Casimir bounds for V₁₁ as an 11-site fragment of the face-centred cubic lattice

Sites 1, 2, 7 are V⁴⁺ (s = 1/2); sites 3, 4, 5, 6, 8, 9, 10, 11 are V³⁺ (s = 1). H = Σ J Sᵢ·Sⱼ over 19 bonds (model values, cm⁻¹):
J = 60 on 1–2
J = 40 on 1–4, 2–6, 3–7, 5–7, 7–8, 7–10
J = 20 on 3–5, 3–8, 4–6, 4–7, 4–9, 5–10, 6–7, 6–11, 7–9, 7–11, 8–10, 9–11
Bound E₀, the lowest of its 52,488 energies, by splitting H into solvable pieces.

Bounds are rounded outwards (lower ones down, upper ones up). Gaps, the slack and its shares come from the printed numbers.

If H is a sum of pieces, E₀ is at least the sum of their lowest eigenvalues. S(A) sums the spins on the sites A, so S(A)² = Σ s(s+1) + 2Σ Sᵢ·Sⱼ. Two such spins of sizes a and b, coupled to c (written a ⊗ b → c), have S(A)·S(B) = [c(c+1) − a(a+1) − b(b+1)]/2. Images are under the 16 symmetries generated by (5 8), (3 5)(8 10) and (1 2)(4 6)(9 11).

Minimizing each bond, E₀ ≥ −60×(1/2)×(1/2 + 1) − 6×40×(1/2)×(1 + 1) − 8×20×1×(1 + 1) − 4×20×(1/2)×(1 + 1) = −685. That would need S₇·S(3,4,5,6,8,9,10,11) = −8×1 = −8, below its minimum −4.5.

A star is a site with some of its neighbours. A linear program shares the couplings among stars:
  10 S₇·S(3,4,5,6,8,9,10,11) ≥ −10×(1/2)×(8 + 1) = −45
  10 S₇·S(3,4,5,8,9,10) ≥ −10×(1/2)×(6 + 1) = −35; likewise S₇·S(3,5,6,8,10,11)
  10 S₃·S(5,7,8) ≥ −10×1×(5/2 + 1) = −35; likewise S₅·S(3,7,10), S₈·S(3,7,10) and S₁₀·S(5,7,8)
  10 S₄·S(1,6,9) ≥ −10×1×(5/2 + 1) = −35; likewise S₆·S(2,4,11)
  30 S₁·S(2,4) ≥ −30×(1/2)×(3/2 + 1) = −37.5; likewise S₂·S(1,6)
  10 S₉·S(4,11) ≥ −10×1×(2 + 1) = −30; likewise S₁₁·S(6,9)
Pairs in several pieces get their full J: 2×30 = 60 on 1–2; 30 + 10 = 40 on 1–4; 2×10 = 20 on 3–5, 4–6, 4–7, 4–9, 7–9, 9–11; 4×10 = 40 on 3–7 (and pairs equivalent by symmetry). So E₀ ≥ −45 − 2×35 − 4×35 − 2×35 − 2×37.5 − 2×30 = −460. No weights do better: ⟨Sᵢ·Sⱼ⟩ = −0.75 on 1–2; −0.5 on 1–4, 2–6, 4–7, 6–7, 7–9, 7–11; −1.4375 on 3–5, 3–8, 5–10, 8–10; −0.625 on 3–7, 5–7, 7–8, 7–10; −2 on 4–6, 9–11; −1 on 4–9, 6–11 obeys all such inequalities at this energy. But it makes S(4,6,7)² = 4.75 + 2×(−2 − 2×0.5) = −1.25, below its minimum 0.75.

Adding triangles:
  5 S₄·S(1,6,9) ≥ −5×1×(5/2 + 1) = −17.5; likewise S₆·S(2,4,11)
  30 S₁·S(2,4) ≥ −30×(1/2)×(3/2 + 1) = −37.5; likewise S₂·S(1,6)
  10 S(3,5,7)² ≥ 10×(1/2)×(3/2) = 7.5; likewise S(3,7,8)², S(5,7,10)² and S(7,8,10)²
  5 S(4,6,7)² ≥ 5×(1/2)×(3/2) = 3.75
  5 S(4,7,9)² ≥ 5×(1/2)×(3/2) = 3.75; likewise S(6,7,11)²
  5 S(7,9,11)² ≥ 5×(1/2)×(3/2) = 3.75
  5 S₉·S(4,11) ≥ −5×1×(2 + 1) = −15; likewise S₁₁·S(6,9)
  5 S₁·S₄ ≥ −5×(1/2)×(1 + 1) = −5; likewise S₂·S₆
Pairs in several pieces get their full J: 2×30 = 60 on 1–2; 30 + 2×5 = 40 on 1–4; 2×20 = 40 on 3–7; 10 + 2×5 = 20 on 4–6, 4–9, 9–11; 2×10 = 20 on 4–7, 7–9 (and pairs equivalent by symmetry). Subtract the squares' s(s+1) terms, 120×2 + 60×0.75 = 285. So E₀ ≥ −2×17.5 − 2×37.5 + 4×7.5 + 3.75 + 2×3.75 + 3.75 − 2×15 − 2×5 − 285 = −390. Bicliques such as S(3,10)·S(5,7,8) gain nothing.

S(A)², S(B)² and S(A)·S(B) commute, so mixed pieces are solvable too, bonded or not:
  9 S₄·S(1,6,7,9) + 1.5 S(1,6,7,9)² is least at 1 ⊗ 3 → 2: 9×(−4) + 1.5×12 = −18 [2 images]
  S(4,7)·S(1,6,9) + 1.1 S(4,7)² − 1.5 S(1,6,9)² is least at 3/2 ⊗ 5/2 → 1: (−5.25) + 1.1×3.75 − 1.5×8.75 = −14.25 [2 images]
  10 S(3,7)·S(5,8) + 10 S(3,7)² is least at 3/2 ⊗ 2 → 1/2: 10×(−4.5) + 10×3.75 = −7.5 [4 images]
  1.2 S(4,11)·S(7,9) − 1.8 S(4,11)² + 1.2 S(7,9)² is least at 2 ⊗ 3/2 → 1/2: 1.2×(−4.5) − 1.8×6 + 1.2×3.75 = −11.7 [2 images]
  8.8 S₉·S(4,7,11) + 1.8 S(4,7,11)² is least at 1 ⊗ 3/2 → 1/2: 8.8×(−2.5) + 1.8×3.75 = −15.25 [2 images]
  30 S₁·S(2,4) ≥ −30×(1/2)×(3/2 + 1) = −37.5; likewise S₂·S(1,6)
  −4 S₁·S₇ ≥ −4×(1/2)×(1/2) = −1; likewise S₂·S₇
Pairs in several pieces get their full J: 2×30 = 60 on 1–2; 30 + 9 + 1 = 40 on 1–4; 3 − 3 = 0 on 1–6, 1–9; 3 + 1 − 4 = 0 on 1–7; 2×10 = 20 on 3–5; 20 + 2×10 = 40 on 3–7; 2×9 + 2×1 = 20 on 4–6; 9 + 3.6 + 3 + 2.2 + 1.2 + 1 = 20 on 4–7; 9 + 8.8 + 1.2 + 1 = 20 on 4–9; 3.6 + 3 − 3 − 3.6 = 0 on 4–11; 8.8 + 3.6 + 3 + 2.4 + 1.2 + 1 = 20 on 7–9; 2×8.8 + 2×1.2 = 20 on 9–11 (and pairs equivalent by symmetry). Subtract the squares' s(s+1) terms, 44.6×2 + 51.2×0.75 = 127.6. So E₀ ≥ −2×18 − 2×14.25 − 4×7.5 − 2×11.7 − 2×15.25 − 2×37.5 − 2×1 − 127.6 = −353.

Any state's mean energy bounds E₀ from above. A collinear state with 2, 4, 5, 8, 11 down frustrates 3–7, 6–7, 7–9, 7–10 and gives −12×20 − 15 − 2×10 + 2×10 + 2×20 = −215. In a coupled state Sᵢ acts as gᵢS(A) (projection theorem), with g = 1 at first. Joining A to B adds the energy K times the product S(A)·S(B), where K = Σ J gᵢgⱼ over the bonds between them:
  Align S(2,4) to 3/2: g = 1/3 for s = 1/2 and 2/3 for s = 1.
  Align S(3,10) to 2: g = 1/2.
  Align S(5,8) to 2: g = 1/2.
  Align S(6,9) to 2: g = 1/2.
  S(6,9) with S₁₁, 2 ⊗ 1 → 1: product (2 − 6 − 2)/2 = −3, K = 2×20×(1/2) = 20, energy −60; g scales by (6 − 3)/2 = 3/2 and −1/2.
  S(2,4) with S(6,9,11), 3/2 ⊗ 1 → 1/2: product (0.75 − 3.75 − 2)/2 = −2.5, K = 40×(1/3)×(3/4) + 2×20×(2/3)×(3/4) = 30, energy −75; g scales by (3.75 − 2.5)/0.75 = 5/3 and −2/3.
  S₁ with S(2,4,6,9,11), 1/2 ⊗ 1/2 → 0: product (0 − 0.75 − 0.75)/2 = −0.75, K = 60×(5/9) + 40×(10/9) = 700/9, energy −175/3.
  S(3,10) with S(5,8), 2 ⊗ 2 → 1: product (2 − 6 − 6)/2 = −5, K = 4×20×(1/2)×(1/2) = 20, energy −100; g scales by 1/2 and 1/2.
  S(3,5,8,10) with S₇, 1 ⊗ 1/2 → 1/2: product (0.75 − 2 − 0.75)/2 = −1, K = 4×40×(1/4) = 40, energy −40.
So E₀ ≤ −60 − 75 − 175/3 − 100 − 40 = −1000/3, with S = 1/2 carried by S(3,5,7,8,10).

method | certified E₀ | relative gap to −339.71
19 bonds | ≥ −685.00 | 102%
+ 295 stars | ≥ −460.00 | 35%
+ 8 triangles | ≥ −390.00 | 15%
+ 15 bicliques | ≥ −390.00 | 15%
16 pieces as above | ≥ −353.00 | 3.9%
best mixed pieces found on pairs, ≤ 6 connected sites, stars or bicliques (0.1 s) | ≥ −352.16 | 3.7%
SDP, ⟨O†O⟩ ≥ 0 for O linear in the spins (18 moments, <0.1 s) | ≥ −499.91 | 47%
SDP, O quadratic (263 moments, 0.2 s) | ≥ −341.81 | 0.62%
collinear | ≤ −215.00 | 37%
coupled | ≤ −333.33 | 1.9%
matrix-product state (12 multiplets kept, S = 1/2, 0.5 s) | ≤ −339.71 | 0

Uncertified ⟨Sᵢ·Sⱼ⟩, averaged over images, in the matrix-product state (coupled state in brackets): −0.447 (−0.417) on 1–2, −0.756 (−0.729) on 1–4, −1.250 (−1.250) on 3–5, −0.249 (−0.250) on 3–7, −1.301 (−1.250) on 4–6, −0.021 (0.000) on 4–7, −1.347 (−1.375) on 4–9, −0.001 (0.000) on 7–9, −1.587 (−1.500) on 9–11. The last split's slack, −339.71 + 353 = 13.29, divides among its pieces by how far their means in that state (from unrounded correlations) exceed their minima:
piece | mean | minimum | share with images
30 S₁·S(2,4) | −36.1 | −37.5 | 21%
S(4,7)·S(1,6,9) + 1.1 S(4,7)² − 1.5 S(1,6,9)² | −12.97 | −14.25 | 19%
8.8 S₉·S(4,7,11) + 1.8 S(4,7,11)² | −13.97 | −15.25 | 19%
−4 S₁·S₇ | −0.08 | −1 | 14%
1.2 S(4,11)·S(7,9) − 1.8 S(4,11)² + 1.2 S(7,9)² | −10.84 | −11.7 | 13%
9 S₄·S(1,6,7,9) + 1.5 S(1,6,7,9)² | −17.16 | −18 | 13%
10 S(3,7)·S(5,8) + 10 S(3,7)² | −7.465 | −7.5 | 1%